Testing the largest local energy for a quadratic-plus-quartic potential in five dimensions

(a) A particle in five dimensions has H = −∇² + V with V = r⁴/4 − r²/2 (ħ²/2m = 1). E₀ is its lowest energy with angular momentum ℓ = 1. Writing ψ = rYf(r), with Y a spherical harmonic, makes f a radial function in 7 dimensions, with ∇²f = f″ + 6f′/r and weight r⁶. Let φ > 0 stand for f and have −φ′/φ = W, where W = −4r². Prove or refute the claim E₀ ≤ sup Hφ/φ.
(b) As in (a), with V = r⁴/4 − 2r² and W = −4r² − r/2.
(c) As in (a), with V = r⁴/4 − 4r² and W = −4r² − 2r.

Bounds are rounded outwards (lower ones down, upper ones up). Gaps and percentages come from the rounded numbers as printed.

(a) The local energy is U = Hφ/φ = V + div W − W², where div W = W′ + 6W/r. Here
  div W = −32r and W² = 16r⁴
  U = −63r⁴/4 − r²/2 − 32r
  −U = 63r⁴/4 + r²/2 + 32r ≥ 0
so sup U ≤ 0. That would bound E₀ if φ were a trial state, but it is not normalizable.

The other half of Barta's inequality, E₀ ≥ inf U, holds for any other W too, and needs no decay. With W = ar, U = r⁴/4 − (a² + 1/2)r² + 7a, and inf U is largest near a = 1.07. For W = r,
  div W = 7 and W² = r²
  U = r⁴/4 − 3r²/2 + 7
  U − 19/4 = r⁴/4 − 3r²/2 + 9/4 = (1/4)(r² − 3)² ≥ 0
so E₀ ≥ 19/4 = 4.75. That exceeds 0, so the claim is false.

Upper bound. The state f = e^(−ar²/2) has ⟨rⁿ⁺²⟩/⟨rⁿ⟩ = (n + 7)/(2a), and kinetic energy 7a/2. So ⟨H⟩ = 7a/2 + 63/(16a²) − 7/(4a), which has a minimum near a = 1.18, and a = 5/4 gives E₀ ≤ 35/8 + 63/25 − 7/5 = 1099/200 < 5.50.

So 4.75 ≤ E₀ ≤ 5.50, a gap of 13% of the height above the bottom of the well (5.65). Numerically (uncertified) E₀ ≈ 5.398. On the same scale the lower bound misses it by 11%, and the upper by 1.8%.

(b) Here
  div W = −32r − 7/2 and W² = 16r⁴ + 4r³ + r²/4
  U = −63r⁴/4 − 4r³ − 9r²/4 − 32r − 7/2
  −7/2 − U = 63r⁴/4 + 4r³ + 9r²/4 + 32r ≥ 0
so sup U ≤ −7/2 = −3.5. That would bound E₀ if φ were a trial state, but it is not normalizable.

With W = ar², U = (1/4 − a²)r⁴ − 2r² + 8ar, and inf U is largest near a = 0.338. For W = r²/3,
  div W = 8r/3 and W² = r⁴/9
  U = 5r⁴/36 − 2r² + 8r/3
  U + 17/30 = 5r⁴/36 − 2r² + 8r/3 + 17/30 = (r − 9/4)²(5r²/36 + 5r/8 + 379/3648) + (5/912)(r − 109/40)² ≥ 0
so E₀ ≥ −17/30 > −0.57. That exceeds −7/2, so the claim is false.

Upper bound. Take f = χ = r³ e^(−3r²/4), so that f′/χ = 3/r − 3r/2. Averaging over the normalized χ², ⟨rⁿ⁺²⟩/⟨rⁿ⟩ = (n + 13)/3, so ⟨1/r²⟩ = 3/11, ⟨r²⟩ = 13/3 and ⟨r⁴⟩ = 65/3. Then
  kinetic = ⟨9r²/4 − 9 + 9/r²⟩ = 39/4 − 9 + 27/11 = 141/44
  potential = ⟨r⁴/4 − 2r²⟩ = 65/12 − 26/3 = −13/4
and E₀ ≤ 141/44 − 13/4 = −1/22 < −0.04.

So −0.57 ≤ E₀ ≤ −0.04, a gap of 14% of the height above the bottom of the well (3.85). Numerically (uncertified) E₀ ≈ −0.152. On the same scale the lower bound misses it by 11%, and the upper by 2.9%.

(c) Here
  div W = −32r − 14 and W² = 16r⁴ + 16r³ + 4r²
  U = −63r⁴/4 − 16r³ − 8r² − 32r − 14
  −14 − U = 63r⁴/4 + 16r³ + 8r² + 32r ≥ 0
so sup U ≤ −14. That would bound E₀ if φ were a trial state, but it is not normalizable.

With W = br² + ar, U = (1/4 − b²)r⁴ − 2abr³ − (a² + 4)r² + 8br + 7a, and inf U is largest near a = −1.00 and b = 0.500. For W = r²/2 − r,
  div W = 4r − 7 and W² = r⁴/4 − r³ + r²
  U = r³ − 5r² + 4r − 7
  U + 53/4 = r³ − 5r² + 4r + 25/4 = r(r − 3)² + (r − 5/2)² ≥ 0
so E₀ ≥ −53/4 = −13.25. That exceeds −14, so the claim is false.

Upper bound. Take f = χ = r^(17/2) e^(−3r²/4), so that f′/χ = 17/(2r) − 3r/2. Averaging over the normalized χ², ⟨rⁿ⁺²⟩/⟨rⁿ⟩ = (n + 24)/3, so ⟨1/r²⟩ = 3/22, ⟨r²⟩ = 8 and ⟨r⁴⟩ = 208/3. Then
  kinetic = ⟨9r²/4 − 51/2 + 289/(4r²)⟩ = 18 − 51/2 + 867/88 = 207/88
  potential = ⟨r⁴/4 − 4r²⟩ = 52/3 − 32 = −44/3
and E₀ ≤ 207/88 − 44/3 = −3251/264 < −12.31.

So −13.25 ≤ E₀ ≤ −12.31, a gap of 26% of the height above the bottom of the well (3.62). Numerically (uncertified) E₀ ≈ −12.377. On the same scale the lower bound misses it by 24%, and the upper by 1.9%.